23 + 2 unequal charges on the sphere S² with the Coulomb repulsion 1/r

25 classical particles lie on the unit sphere in ℝ³: 23 of kind A with charge q = 1 and 2 of kind B with charge q = 3. A pair at chord distance r has the energy qq′ times 1/r. Enclose the lowest total energy E₀.

Bounds are rounded outwards (lower ones down, upper ones up). Unless stated otherwise, gaps come from the printed bounds, and shares of the gap are rounded so that they add up.

With t = x·y = 1 − r²/2, two unit charges have f(t) = 1/(2 − 2t)^(1/2). The zonal polynomials of S² are P₁ = t, P₂ = (3t² − 1)/2, P₃ = (5t³ − 3t)/2, P₄ = (35t⁴ − 30t² + 3)/8, … By the addition theorem, Σ_ij z_i z_j P_k(t_ij) ≥ 0 for any weights z.

First take z = q. Then any h = Σ c_k P_k ≤ f with c₁, c₂, … ≥ 0 gives E₀ ≥ [841c₀ − 41h(1)]/2, as Σq = 29 and Σq² = 41. That is the Delsarte–Yudin problem for M = 841/41 ≈ 20.512 equal particles. If their low multipoles vanished, a particle's partners would have Σ t^j = M⟨t^j⟩ − 1, with the uniform average ⟨t^j⟩, that is −1, 5.8374, −1, 3.1024, −1, 1.9303, … The best h of degree m touches f at the nodes t of their Gauss or Radau rule, with weights w, and proves 20.5 Σ w f. The table skips some m, and uses the unrounded t and w.
m | t (w) | f(t) | lower bound
1 | −0.051 (19.51) | 0.6897 | 275.8
2 | −1 (4.84), 0.261 (14.68) | 0.5000, 0.8227 | 297.1
3 | −0.605 (9.59), 0.484 (9.92) | 0.5581, 0.9844 | 309.9
4 | −1 (2.1), −0.345 (9.73), 0.580 (7.68) | 0.5000, 0.6097, 1.091 | 314.92
5 | −0.799 (5.08), −0.102 (8.33), 0.640 (6.1) | 0.5272, 0.6736, 1.179 | 317.47
7 | −0.961 (1.49), −0.614 (5.46), 0.025 (7.11), 0.663 (5.44) | 0.5050, 0.5566, 0.7161, 1.219 | 318.19

A single h touches f at the same t for all pairs, whatever their charges. Instead give pairs of the kinds a and b their own h_ab = c_ab + Σ G_k[a, b] P_k ≤ f. If the matrices G_k are positive semidefinite, each multipole term T_k = ½ Σ_ij q_i q_j G_k[a_i, a_j] P_k(t_ij) is nonnegative, and E is a constant plus Σ_pairs qq′(f − h_ab) + Σ T_k. A certificate of degree 4, checked in interval arithmetic, is
h_AA = 0.8505 + 0.598 P₁ + 0.374 P₂ + 0.208 P₃ + 0.081 P₄
h_AB = 0.8364 + 0.54 P₁ + 0.298 P₂ + 0.134 P₃ + 0.038 P₄
h_BB = 0.8175 + 0.488 P₁ + 0.238 P₂ + 0.087 P₃ + 0.018 P₄
The G_k pass an exact positivity test, with determinants 0.00022, 0.00021, 0.00014, 1.4×10⁻⁵. The constant is qq′c_ab for each pair, less ½q² Σ_k G_k[a, a] for each particle:
E₀ ≥ 253 × 0.8505 + 138 × 0.8364 + 9 × 0.8175 − 11.5 × 1.261 − 9 × 0.831 = 315.9767.

Semidefinite programs give the best certificates. The middle columns are the dual optimum's nearest shell with at least 0.05 partners, as t (partners), and are uncertified.
degree | A around A | A around B | B around B | lower bound | seconds
1 | −0.022 (22) | −0.097 (23) | −0.177 (1) | 276.0 | 0.08
2 | 0.301 (16.68) | 0.195 (16.78) | 0.075 (1) | 297.4 | 0.1
4 | 0.634 (8.55) | 0.469 (9.83) | 0.276 (0.42) | 316.09 | 0.2
6 | 0.735 (5.53) | 0.525 (8.81) | −0.818 (1) | 320.384 | 0.3
8 | 0.751 (4.84) | 0.584 (6.95) | −0.711 (0.16) | 321.111 | 0.4
13 | 0.754 (4.74) | 0.58 (7.08) | −0.674 (0.07) | 321.136 | 0.7
22 | 0.754 (4.71) | 0.58 (7.07) | −1 (1) | 321.144 | 1.5

The best of 800 numerical descents (point group C2v) has its nearest pairs in these ranges (up to four in a row).
pairs | t (partners) | energy of all such pairs
A around A | 0.8 to 0.66 (4.43), 0.6 (0.35), 0.53 (0.35), 0.46 (0.35) | 208.86931
A around B | 0.6 to 0.57 (7), 6×10⁻⁶ to −5×10⁻⁶ (9), −0.57 to −0.6 (7) | 107.95372
B around B | −1 (1) | 4.50000
So 321.144 ≤ E₀ ≤ 321.324. Relative to the correlation energy (the 78.68 saved over random positions), the gap is 4.0% with a single h of degree 7, and with matrices 58% at degree 1, 30% at 2, 6.7% at 4, 1.2% at 6, 0.27% at 8, 0.24% at 13 and 0.23% at 22.

From unrounded values, the last gap comes from f − h on AA pairs (50%), T₁₁ (14%), T₇ (12%), T₁₃ (10%) and other terms, each no larger (14% in all). In the degree-22 certificate, the top eigenvectors of G₁, G₂, …, times the charges, weight a B 2.58, 2.18, 1.69, 1.13, 0.51, −0.2, −0.96 times as much as an A, against the charge ratio 3.